Bounds on ground-state correlations in the Kondo lattice model on the Lieb lattice at n = 1

Spin-½ electrons move on an infinite two-dimensional lattice with sites A, B and C in each cell. Each site i also has a localized spin ½, labelled i′. Each cell's bonds, with the far end's cell offset in brackets, are A–B, A–C, B–A(1,0), C–A(0,1). Coordination numbers are 4 for A, and 2 for B and C.

  H = −Σ_bonds t T_ij + Σ_sites J_K S_i·S_i′,

with T_ij = Σ_σ (c†_iσ c_jσ + h.c.), q_i = n_i − 1 and S_i the spin at i. Here t = 1 and J_K = 1. There is n = 1 electron per site, and e is the ground-state energy per site. What can be proved about ⟨S(B00)·S(B00′)⟩ and ⟨q(A00)²⟩ and about other local means, in any ground state averaged over the translations and point symmetries of H? Sites are named by position, so B10 is site B of cell (1,0).

Bounds and proved ranges are rounded outwards (lower ends down, upper ends up). Percentages and ratios come from the printed numbers.

Averaging also over spin rotations and the particle–hole symmetry changes none of the means bounded here. The state's expectation values (moments) have the given density, and obey four more kinds of constraint. Minimizing and maximizing a mean over all symmetric moments that do so is a semidefinite program, whose dual certifies the range.

Positivity: ⟨O†O⟩ ≥ 0 for every O on one bond, and for all linear combinations of the following. Operators are taken from windows: those of radius 0 to 3, counted in bonds, around the site B00 hold 1, 3, 9 and 15 sites. The largest supplies c_i; {b_i, S_i′ c_i}. That of radius 2 supplies S_i; {n_i, n_i², S_i S_i′}; c_i c_i; c†_i c_j; c_i c_j; q_i c_j; S_i c_j; c†_i c_j c_j. Here a pair i, j is a bond; b_iσ = (2n_i,−σ − 1)c_iσ. Adjoints and all spin components are included, and an index may be primed. These involve 703 moments and give e ≥ −1.558.

Energy: a ground state lies below every trial state. Uncorrelated sites, filled at random so as to minimize just the on-site terms, have energy −0.75. A Fermi sea among frozen local spins (hardly any net spin) gives e ≤ −1.373. Separate strips holding 7/8 of the bonds, in matrix-product states of bond dimension 120, give e ≤ −1.426. So the moments' energy is held below −1.426.

Stationarity: ⟨[H, O]⟩ = 0 for every number-conserving O. A search among O of low degree gave 17 independent equations with no new moments, raising the bound to −1.557.

Stability: the state is a ground state of H − μN for some chemical potential μ, so ⟨O†[H − μN, O]⟩ ≥ 0. This is imposed for linear combinations of one-site operators from the window of radius 2. Particle–hole symmetry allows μ = 0, so they may add or remove particles. For Hermitian O it is the sum rule ⟨[O, [H, O]]⟩ ≥ 0:
  O = q(B00) gives 2⟨T(A00,B00)⟩ ≥ 0;
  O = Sᶻ(B00) gives 0.5⟨T(A00,B00)⟩ − (2/3)⟨S(B00)·S(B00′)⟩ ≥ 0.

The table has the proved ranges as constraints are added, and then as some are weakened again.
constraints | ⟨S(B00)·S(B00′)⟩ | ⟨q(A00)²⟩ | seconds
single bonds and energy | −0.698 to 0.220 | 0.041 to 0.923 | 0.1
positivity and energy | −0.606 to −0.182 | 0.212 to 0.717 | 3
+ stationarity | −0.538 to −0.186 | 0.340 to 0.601 | 4
+ stability | −0.510 to −0.201 | 0.377 to 0.560 | 4
all four, with the mean-field ceiling −1.373 | −0.510 to −0.131 | 0.377 to 0.560 | 4
no energy ceiling | −0.510 to −0.086 | 0.377 to 0.560 | 4
no energy ceiling and no stability | −0.630 to 0.250 | 0.000 to 1.000 | 2
For ⟨S(B00)·S(B00′)⟩, stationarity narrows the range by 17%, and stability then narrows it by 12%. With no ceiling it is 1.4 times as wide, and there stability cuts 52% of the range. For ⟨q(A00)²⟩, stationarity narrows the range by 48%, and stability then narrows it by 30%. The ceiling adds nothing. Without it stability cuts 82% of the range.

With all constraints, the proved ranges are these, beside uncertified values.
mean | bonds apart | proved range | best trial state | mean field
⟨q(A00)²⟩ | 0 | 0.377 to 0.560 | 0.448 | 0.489
⟨q(B00)²⟩ | 0 | 0.221 to 0.589 | 0.298 | 0.335
⟨T(A00,B00)⟩ | 1 | 0.763 to 0.956 | 0.815 | 0.949
⟨S(B00)·S(B00′)⟩ | 0 | −0.510 to −0.201 | −0.422 | −0.144
⟨S(A00)·S(A00′)⟩ | 0 | −0.310 to −0.047 | −0.175 | −0.038
⟨S(A00′)·S(B00′)⟩ | 1 | −0.596 to 0.250 | −0.196 | −0.250
⟨S(A00)·S(B00)⟩ | 1 | −0.189 to 0.008 | −0.092 | −0.106
⟨S(B00′)·S(B10′)⟩ | 2 | −0.668 to 0.250 | 0.083 | 0.250
⟨S(B00)·S(B10)⟩ | 2 | −0.343 to 0.250 | 0.021 | 0.085
⟨S(A00′)·S(A10′)⟩ | 2 | −0.744 to 0.250 | 0.143 | 0.250
⟨S(A00)·S(A10)⟩ | 2 | −0.178 to 0.176 | 0.009 | 0.006
⟨S(B00′)·S(C00′)⟩ | 2 | −0.649 to 0.250 | 0.085 | 0.250
⟨S(B00)·S(C00)⟩ | 2 | −0.304 to 0.250 | 0.023 | 0.086
⟨q(A00) q(B00)⟩ | 1 | −0.266 to 0.058 | −0.101 | −0.113
⟨q(B00) q(B10)⟩ | 2 | −0.410 to 0.395 | −0.011 | −0.009
⟨q(A00) q(A10)⟩ | 2 | −0.248 to 0.230 | −0.004 | −0.001

The sign of the spin correlation is antiferromagnetic for ⟨S(B00)·S(B00′)⟩ and ⟨S(A00)·S(A00′)⟩, and left open for ⟨S(A00′)·S(B00′)⟩, ⟨S(A00)·S(B00)⟩, ⟨S(B00′)·S(B10′)⟩, ⟨S(B00)·S(B10)⟩, ⟨S(A00′)·S(A10′)⟩, ⟨S(A00)·S(A10)⟩, ⟨S(B00′)·S(C00′)⟩ and ⟨S(B00)·S(C00)⟩. The ranges exclude the mean-field value of ⟨S(B00)·S(B00′)⟩ and ⟨S(A00)·S(A00′)⟩. The energy itself is known to 19% of the 0.676 gained over the uncorrelated sites: −1.557 ≤ e ≤ −1.426.